Borromean windows of AABC and its parts, in two-Yukawa wells

Particles move in the three-dimensional continuum at zero total momentum, with H = Σkᵢpᵢ² + gΣxᵢⱼ v(rᵢⱼ), p = −i∇ and v(r) = 2.5 exp(−2r)/r − exp(−r)/r. Here k = ħ²/2m is 1/3 for A, 1/3 for B and 1 for C, and x is 0.8 for AA, 1 for AB, 1.4 for AC and 2 for BC. Like particles are bosons. For AAB, AAC, ABC and AABC, numbered as written, bound the critical g above which H has negative spectrum. Which can be bound while none of their parts is?

Bounds are rounded outwards (lower ones down, upper ones up), which can only narrow a proved window. The table's ratios come from the printed bounds, and are also rounded outwards.

Counting nodes at zero energy shows that p² + gv first binds at g₀ ∈ [7.5426, 7.5427]. So a pair binds at g₀(kᵢ + kⱼ)/x, which is in [6.285, 6.286] for AA, [5.028, 5.029] for AB, [7.183, 7.184] for AC and [5.028, 5.029] for BC.
If the kinetic energy T is at least Σaᵢⱼpᵢⱼ², with each pᵢⱼ conjugate to rᵢⱼ, then H ≥ 0 for g ≤ g₀ min(a/x). The naive shares (kᵢ + kⱼ)/(number of bodies − 1) drop each pair's overall motion, and Hall and Post's (kᵢ + kⱼ)(mᵢ + mⱼ)/Σm do not. Better still, take a simplex with squared edges Dᵢⱼ, put (Dⱼₗ − Dᵢₗ)/2Dᵢⱼ of each spectator's pₗ into pᵢⱼ, match T whenever pᵢ = −pⱼ and the rest vanish, and tune D until a is nearly proportional to x. Shares and their equations are exact rationals, used unrounded, and decimals of a/x are rounded down. In the other direction, a trial state has negative energy above g = ⟨T⟩/⟨−Σxv⟩.

AAB. For AA and AB, the naive a/x = (5/12, 1/3) gives 2.514, and Hall and Post's (5/9, 4/9) gives 3.352. Edges D₁₂ = 23 and D₁₃ = 21 give p₁₂ = (p₁ − p₂)/2 and p₁₃ = (p₁ − p₃)/2 − (1/21)p₂. Matching needs
a₁₂ + 0.5998 a₁₃ ≈ 0.6667
(1/4) a₁₂ + 1.2046 a₁₃ ≈ 0.6667
so T ≈ 0.3823 p₁₂² + 0.4741 (p₁₃² + p₂₃²). Now a/x ≥ (0.4779, 0.4740), and nothing binds up to 3.575.

AAC. For AA and AC, the naive a/x = (5/12, 10/21) gives 3.142, and Hall and Post's (5/7, 0.5442) gives 4.104. Edges D₁₂ = 2 and D₁₃ = 3 give p₁₂ = (p₁ − p₂)/2 and p₁₃ = (p₁ − p₃)/2 + (1/6)p₂. Matching needs
a₁₂ + (2/9) a₁₃ = 2/3
(1/4) a₁₂ + (13/9) a₁₃ = 4/3
so T = (12/25) p₁₂² + (21/25) (p₁₃² + p₂₃²). Now a/x ≥ (3/5, 3/5), and nothing binds up to 4.525.

ABC. For AB, AC and BC, the naive a/x = (1/3, 10/21, 1/3) gives 2.514, and Hall and Post's (4/7, 0.5442, 8/21) gives 2.873. Edges D₁₂ = 42, D₁₃ = 66 and D₂₃ = 59 give p₁₂ = (p₁ − p₂)/2 − (1/12)p₃, p₁₃ = (p₁ − p₃)/2 + (17/132)p₂ and p₂₃ = (p₂ − p₃)/2 + (12/59)p₁. Matching needs
a₁₂ + 0.1378 a₁₃ + 0.0880 a₂₃ ≈ 0.6667
0.3403 a₁₂ + a₁₃ + 0.4948 a₂₃ ≈ 1.333
0.1736 a₁₂ + 0.3954 a₁₃ + a₂₃ ≈ 1.333
so T ≈ 0.4864 p₁₂² + 0.6837 p₁₃² + 0.9786 p₂₃². Now a/x ≥ (0.4863, 0.4883, 0.4892), and nothing binds up to 3.667.

AABC. For AA, AB, AC and BC, the naive a/x = (5/18, 2/9, 0.3174, 2/9) gives 1.676, and Hall and Post's (1/2, 2/5, 8/21, 4/15) gives 2.011. Edges D₁₂ = 54, D₁₃ = 49, D₁₄ = 78 and D₃₄ = 71 give p₁₂ = (p₁ − p₂)/2, p₁₃ = (p₁ − p₃)/2 − (5/98)p₂ − (1/14)p₄, p₁₄ = (p₁ − p₄)/2 + (2/13)p₂ + (11/78)p₃ and p₃₄ = (p₃ − p₄)/2 + (29/142)(p₁ + p₂). Matching needs
a₁₂ + 0.6072 a₁₃ + 0.2396 a₁₄ ≈ 0.6667
(1/4) a₁₂ + 1.2016 a₁₃ + 0.1290 a₁₄ + 0.0875 a₃₄ ≈ 0.6667
(1/4) a₁₂ + 0.3269 a₁₃ + 1.4275 a₁₄ + 0.4959 a₃₄ ≈ 1.333
(18/49) a₁₃ + 0.8218 a₁₄ + a₃₄ ≈ 1.333
so T ≈ 0.3102 p₁₂² + 0.3782 (p₁₃² + p₂₃²) + 0.5292 (p₁₄² + p₂₄²) + 0.7595 p₃₄². Now a/x ≥ (0.3877, 0.3781, 0.3780, 0.3797), and nothing binds up to 2.851.

Sums of correlated Gaussians (their number and time in brackets) give upper bounds. The last column is the critical g relative to the g at which one of the cluster's pairs first binds, so it is at most 1.
cluster | critical g ≥ | ≤, small basis | ≤, large basis | ratio
AAB | 3.575 | 4.448 (8, 0.2 s) | 4.354 (32, 1.3 s) | [0.710, 0.866]
AAC | 4.525 | 5.680 (8, 0.2 s) | 5.529 (32, 1.7 s) | [0.719, 0.880]
ABC | 3.667 | 4.658 (8, 0.1 s) | 4.473 (32, 0.7 s) | [0.729, 0.890]
AABC | 2.851 | 3.912 (10, 0.4 s) | 3.783 (48, 7.4 s) | [0.566, 0.753]
AAB is bound with no bound part for 4.354 < g ≤ 5.028. AAC is bound with no bound part for 5.529 < g ≤ 6.285. ABC is bound with no bound part for 4.473 < g ≤ 5.028. AABC has negative spectrum before any pair does, but AAB is only excluded up to 3.575, so which of them binds first is undecided.